Lower bounds from spin-reflection positivity for a ring of 7 sites in the attractive Hubbard model

The seven sites have one orbital each, and the seven bonds are 1–2–…–7 and 1–7. The Hamiltonian is H = −t Σ hᵢⱼ + U Σ nᵢ↑nᵢ↓, where hᵢⱼ = Σσ (c†ᵢσ cⱼσ + h.c.) hops along a bond. Here t = 1 and U = −1, so energies are in units of t.

E(N) is the lowest energy of this finite lattice model with N electrons. We certify E(8) and its even neighbours.

Bounds are rounded outwards (lower ones down, upper ones up), unless marked ≈. Differences and percentages come from the printed numbers, and errors marked < are rounded up.

Every multiplet of 8 electrons has a state with four of each spin. Its amplitudes form a 35×35 matrix W, indexed by the up and down occupations a and b. H acts as L(W) = TW + WT + D∘W, where T is the one-body operator for four spinless fermions, ∘ multiplies entries and D(a, b) = −a·b. So D is minus a Gram matrix.

Replacing a Hermitian W by |W| can't raise that term and changes no other, so some lowest state has W₀ ⪰ 0 (Lieb). If W ≻ 0 and L(W) ⪰ eW, then E(8) tr(W₀W) = tr(W₀L(W)) ≥ e tr(W₀W). This matrix form of Barta's bound needs only 35×35 factorizations for 1,225 amplitudes. The one-electron levels are −2, −1.247 (twice), 0.445 (twice) and 1.802 (twice). W = 1 has L(W) = 2T − 4, so the lowest four give e ≈ 2×(−4.049) − 4 = −12.098. The best determinant found gives −10.47959 and a converged Lanczos vector −10.67319. Errors below are measured from the latter, as shares of the correlation energy between the two, 0.19360.

The matrix exp(−βT) is a number-projected BCS state, and multiplying its entries by exp(−gD), a Gutzwiller factor, keeps it positive. With tr W² = 1 and δ = 10⁻⁷ added to the diagonal, the largest e and the Rayleigh quotient bracket E(8) (a dash is below −100):

β | g = 0 | g = 0.05 | g = 0.1 | g = 0.2 | g = 0.3
0.3 | [−11.28, −8.0] | [−11.31, −7.8] | [−11.34, −7.7] | [−11.39, −7.4] | [−11.44, −7.1]
0.5 | [−11.01, −9.5] | [−11.04, −9.3] | [−11.07, −9.2] | [−11.13, −8.9] | [−11.19, −8.6]
0.7 | [−10.88, −10.19] | [−10.89, −10.12] | [−10.91, −10.04] | [−10.97, −9.83] | [−11.03, −9.5]
1.5 | [–, −10.597] | [−30, −10.630] | [−15.1, −10.646] | [−10.754, −10.629] | [−10.81, −10.54]
3 | [–, −10.53] | [−50, −10.594] | [−23, −10.634] | [−15.1, −10.6643] | [−12.4, −10.630]
10 | [–, −10.52] | [−53, −10.583] | [−27, −10.625] | [−16.8, −10.660] | [−13.4, −10.630]

The best lower bound here, at β = 1.5 and g = 0.2, errs by 42%, and the best upper bound, at β = 3 and g = 0.2, by 4.6%. The latter state's own lower bound is worse than that of W = 1. Lanczos vectors grown from W = 1 needn't be positive, so δ is tuned for their lower bounds.

steps | least eigenvalue of W | δ | E(8) ≥ | error | E(8) ≤ | error
4 | −0.03 | 0.1 | −10.96 | 148% | −10.272 | 207%
8 | −6×10⁻⁴ | 0.01 | −10.694 | 11% | −10.67266 | 0.27%
12 | 3×10⁻⁴ | 3×10⁻⁵ | −10.67326 | 0.036% | −10.67319 | <0.006%

After 18 Lanczos steps, W's eigenvalues begin 0.697, 0.697, 0.075, 0.075 and 0.074. With δ = 10⁻⁷ it proves −10.67320 ≤ E(8) ≤ −10.67319, in <0.01 s. Other sectors go the same way.

N | size of W | free electrons | E(N) ≥ | E(N) ≤ | E(N) − E(N − 2)
2 | 7 | −4.000 | −4.1934 | −4.1933 | –
4 | 21 | −6.494 | −7.3237 | −7.3236 | [−3.1304, −3.1302]
6 | 35 | −8.988 | −10.3865 | −10.3864 | [−3.0629, −3.0627]
8 | 35 | −8.098 | −10.6732 | −10.6731 | [−0.2868, −0.2866]
10 | 21 | −7.208 | −10.8657 | −10.8656 | [−0.1926, −0.1924]
12 | 7 | −3.604 | −8.9424 | −8.9423 | [1.9232, 1.9234]

So at N = 8 the next pair costs 0.0940 to 0.0944 more than the last, against 0.000 for free electrons.